Casimir inequalities for a spin-½ Heisenberg strip with four sites, one square and two pentagons per cell

Each cell n ∈ ℤ has spins aₙ, bₙ, cₙ and dₙ of length ½ (ħ = 1), and

H = Σₙ [aₙ·cₙ + aₙ·dₙ + aₙ·aₙ₊₁ + 2 (bₙ·aₙ₊₁ + cₙ·bₙ₊₁ + dₙ·bₙ₊₁)].

Bound the ground-state energy per cell, e, in exact rationals by adding angular momenta.

Bounds and percentage ranges are rounded outwards (lower ends down, upper ends up), but a fraction's decimal after ≈ is rounded to the nearest. The gap and percentages come from the printed bounds.

Averaged over n, let x = ⟨aₙ·cₙ + aₙ·dₙ⟩/2, y = ⟨aₙ·aₙ₊₁⟩, z = ⟨bₙ·aₙ₊₁⟩ and u = ⟨cₙ·bₙ₊₁ + dₙ·bₙ₊₁⟩/2, so that e = 2x + y + 2z + 4u. A block here is two groups of spins, with one coupling inside each and one between them. The pairs in a group of total length A add up to [A(A + 1) − Σs(s + 1)]/2, and groups of lengths A ≥ B have a scalar product in [−B(A + 1), AB]. A block's lowest level, averaged over its images under the lattice's symmetries, is a linear inequality on the means, and a linear program combines these.

Single bonds give x ≥ −3/4, y ≥ −3/4, z ≥ −3/4 and u ≥ −3/4, so e ≥ −3/2 − 3/4 − 3/2 − 3 = −27/4 = −6.75.

Blocks of three spins:
- a₂·(b₁ + c₂) ≥ −½×(1 + 1), so x + z ≥ −1 (the last optimum had −3/2).
- a₂·(a₁ + a₃) ≥ −½×(1 + 1), so y ≥ −1/2 (was −3/4).
- b₂·(c₁ + d₁) ≥ −½×(1 + 1), so u ≥ −1/2 (was −3/4).
Then e = 2(x + z) + y + 4u ≥ −2 − 1/2 − 2 = −9/2 = −4.5. An optimal point is x = −1/2, y = −1/2, z = −1/2, u = −1/2.

Blocks of four spins:
- a₁·(c₁ + d₁ + a₂) ≥ −½×(3/2 + 1), so 2x + y ≥ −5/4 (was −3/2).
- b₂·(c₁ + d₁ + a₃) ≥ −½×(3/2 + 1), so z + 2u ≥ −5/4 (was −3/2).
Then e = (2x + y) + 2(z + 2u) ≥ −5/4 − 5/2 = −15/4 = −3.75. An optimal point is x = −5/12, y = −5/12, z = −5/12, u = −5/12. Such blocks of five or six gain nothing in x, y, z and u alone.

Bring in the uncoupled p = ⟨cₙ·dₙ⟩, q = ⟨cₙ·aₙ₊₁ + dₙ·aₙ₊₁⟩/2 and r = ⟨cₙ·aₙ₊₂ + dₙ·aₙ₊₂⟩/2, which must cancel in the end:
- a₁·(c₁ + d₁) ≥ −½×(1 + 1), so x ≥ −1/2.
- With c₁ + d₁ + a₂ of length ½ or 3/2, 3 a₁·(c₁ + d₁ + a₂) + c₁·d₁ + c₁·a₂ + d₁·a₂ is at least −9/4 − 3/4 = −3 or −15/4 + 3/4 = −3, so 6x + 3y + p + 2q ≥ −3.
- With a₂ + a₃ of length 0 or 1, −2 d₁·(a₂ + a₃) + a₂·a₃ is at least 0 − 3/4 = −3/4 or −1 + 1/4 = −3/4, so y − 2q − 2r ≥ −3/4.
- With c₁ + d₁ + a₃ of length ½ or 3/2, 3 b₂·(c₁ + d₁ + a₃) + c₁·d₁ + c₁·a₃ + d₁·a₃ is at least −9/4 − 3/4 = −3 or −15/4 + 3/4 = −3, so 3z + 6u + p + 2r ≥ −3.
- c₁·d₁ ≤ ½×½, so p ≤ 1/4.
Then e = (1/2)x + (1/4)(6x + 3y + p + 2q) + (1/4)(y − 2q − 2r) + (5/4)(z + 2u) + (1/4)(3z + 6u + p + 2r) − (1/2)p ≥ −1/4 − 3/4 − 3/16 − 25/16 − 3/4 − 1/8 = −29/8 = −3.625. An optimal point is x = −1/2, y = −1/8, z = −1/4, u = −1/2, p = 1/4, q = 1/16, r = 1/4.

Bring in the uncoupled t = ⟨aₙ·aₙ₊₂⟩, which must cancel in the end:
- With c₁ + d₁ + a₂ + a₃ of length 0, 1 or 2, 4 a₁·(c₁ + d₁ + a₂ + a₃) + c₁·d₁ + c₁·a₂ + c₁·a₃ + d₁·a₂ + d₁·a₃ + a₂·a₃ is at least 0 − 3/2 = −3/2, −4 − 1/2 = −9/2 or −6 + 3/2 = −9/2, so 8x + 5y + p + 2q + 2r + 4t ≥ −9/2.
- With a₁ + c₁ + d₁ of length ½ or 3/2, −3 a₃·(a₁ + c₁ + d₁) + a₁·c₁ + a₁·d₁ + c₁·d₁ is at least −3/4 − 3/4 = −3/2 or −9/4 + 3/4 = −3/2, so 2x + p − 6r − 3t ≥ −3/2.
Then e = (2/9)x + (1/6)(8x + 5y + p + 2q + 2r + 4t) + (2/9)(2x + p − 6r − 3t) + (1/6)(y − 2q − 2r) + (2/3)(3z + 6u + p + 2r) − (19/18)p ≥ −1/9 − 3/4 − 1/3 − 1/8 − 2 − 19/72 = −43/12 ≈ −3.5833. An optimal point is x = −1/2, y = −3/20, z = −13/60, u = −1/2, p = 1/4, q = 1/10, r = 1/5, t = −3/20.

All two-group blocks of up to six among nine consecutive spins (ordered a₁, b₁, c₁, d₁, a₂, …), with 21 unknowns, give e ≥ −3.5731 from 17 inequalities, a separate certificate that is not printed. The uncoupled p, q, r and t were picked with hindsight, by trying subsets of the means in this program's certificate.

From above, take products of blocks in which two groups at full length are coupled to their least total spin. The projection theorem gives the moments, and a bond between blocks has their product. Periods of 1 and 2 cells were searched.
- Single spins, repeated every two cells: point a₁, c₁, d₁, c₂, d₂ up and b₁, a₂, b₂ down. Then x = (2×1/4 − 2×1/4)/4 = 0, y = −1/4, z = (1/4 − 1/4)/2 = 0 and u = −1/4, so e ≤ −5/4 = −1.25.
- Pairs, repeated every cell: couple a₁ with c₁ to a singlet, so that ⟨a₁·c₁⟩ = −3/4; likewise d₁ with b₂. Then x = (−3/4 + 0)/2 = −3/8, y = 0, z = 0 and u = (−3/4 + 0)/2 = −3/8, so e ≤ −9/4 = −2.25.
- Up to five spins, repeated every cell: couple a₁ + b₂ (spin 1) with c₁ + d₁ (spin 1) to a singlet, so that, for example, ⟨a₁·c₁⟩ = −1/2. Then x = −1/2, y = 0, z = 0 and u = −1/2, so e ≤ −3.

Numerically, locally translation-invariant density matrices on 11 spins certify e ≥ −3.383 (1 s for the best cluster tried), and a matrix-product state of bond dimension 32 certifies e ≤ −3.295 (0.7 s). The gap between the rational bounds −3.5731 (from all two-group blocks) and −3 is 0.573, about 17% of |e| ≈ 3.295. By the numerical bounds, the rational lower bound's own error is 33 to 49% of that gap.

The matrix-product state has x = −0.431, y = −0.091, z = −0.253, u = −0.459, p = 0.250, q = 0.037, r = 0.146 and t = −0.094 (uncertified). Its excess over −43/12, which includes its own error, is the sum of each inequality's slack times its multiplier:

inequality | slack | multiplier | product
x ≥ −1/2 | 0.069 | 2/9 | 0.015
8x + 5y + p + 2q + 2r + 4t ≥ −9/2 | 0.837 | 1/6 | 0.140
2x + p − 6r − 3t ≥ −3/2 | 0.294 | 2/9 | 0.065
y − 2q − 2r ≥ −3/4 | 0.293 | 1/6 | 0.049
3z + 6u + p + 2r ≥ −3 | 0.029 | 2/3 | 0.019
p ≤ 1/4 | 0.000 | 19/18 | 0.000

These products, from the rounded means, add up to 0.288.